Dicke model of 20 qubits with a diamagnetic term

N = 20 qubits with Pauli matrices X, Y, Z couple to an untruncated mode through q = a + a† and y = ΣXᵢ/√N. In units of a's quantum,
H = a†a + 2ΣZᵢ + 0.25q² + 0.4qy.
Enclose the ground energy E over all spin sectors, and ⟨q²⟩.

Bounds and percentage ranges are rounded outwards (lower ends down, upper ends up), and product states' energies are rounded up. Gaps and percentage errors come from the printed numbers.

With |A|² = A†A, a†a = |a − a†|²/4 + q²/4 − 1/2, so the commuting coordinates x = (q, y) have the potential xᵀKx/4, with K = [2, 0.8; 0.8, 0]. The qubits' splitting is Δ = 4. If their total spin were an oscillator (Holstein–Primakoff), the squared frequencies would be the eigenvalues of diag(1, 4)(K + diag(0, 4)), so z² − 18z + 29.44 = 0 and z ≈ 1.82, 16.2. The unrounded roots estimate E as (Σ√z − 5)/2 − 40 ≈ −39.8143098. A product state with ⟨X⟩ = 0, and each mode in its best Gaussian state, gives E ≤ −39.792893. Ritz's method on 1701 permutation-symmetric states about it gives E ≤ −39.814294, a gain of C ≈ 0.0214.

From below, subtract |A|²/4 for one operator A on each mode and each qubit, as if the ground state were a Gaussian in x.
For a: A = (a − a†) + 1.382q + 0.149y. Its commutator leaves (1.382 − 1)/2 = 0.191.
For a qubit: A = −icY + 2.001(X − y/√20) + (0.297q + 1.995y)/√20. Its own X has the weight 2.001 + (1.995 − 2.001)/20 = 2.0007, so c = 4/2.0007 ≈ 1.99930024 makes the commutator supply 2Z. In the sum over the group, Σ(X − y/√N)² = N − y² and its cross terms cancel, so the group costs 20(c² + 2.001²)/4 ≤ 40.006013.
Let W's rows be the linear forms in x that end each A. What is left of K is
K + diag(0, 2.001²) − WᵀW = [0.001867, 0.001567; 0.001567, 0.001775].
That is positive semidefinite, with the nonzero pivots 0.0019, 4.6e-4, so E ≥ 0.191 − 40.006013 = −39.815013.

With more digits, and with parts of W left out:
restriction | lower bound | gap/C | time
no x in the mode's A (adiabatic) | −40.501 | 32 | 10 ms
W diagonal | −40.162 | 16 | 10 ms
no q in the qubits' A | −39.875 | 2.8 | 10 ms
no y in the mode's A | −39.8218 | 0.35 | 10 ms
no restriction | −39.814303 | 4.2e-4 | 10 ms
The oscillator estimate is too low by 0.031% to 0.074% of C.

Re-optimized squares give H + 0.01q² ≥ −39.806991 and H − 0.01q² ≥ −39.821695. Subtracting E ≤ −39.814294 and dividing shows 0.7303 ≤ ⟨q²⟩ ≤ 0.7401 in the ground state, where a's vacuum has 1.

With one thing changed, and C taken afresh in each row:
change | product state's energy (⟨X⟩ = 0) | oscillator estimate | E | gap/C
mode–qubit couplings × 0.25 | −39.7928932 | −39.7942012 | [−39.7942026, −39.7942011] | 0.0011
× 0.5 | −39.7928932 | −39.7981488 | [−39.7981498, −39.7981479] | 3.6e-4
× 0.75 | −39.7928932 | −39.8048089 | [−39.8048079, −39.8048043] | 3.0e-4
× 1.5 | −39.792893 | −39.842699 | [−39.842652, −39.842611] | 8.2e-4
× 2 | −39.79289 | −39.88612 | [−39.88594, −39.88577] | 0.0018
each N × 4 | −159.7928932 | −159.8143098 | [−159.8143095, −159.8143060] | 1.6e-4
each N × 20 | −799.792893 | −799.814310 | [−799.814326, −799.814309] | 7.9e-4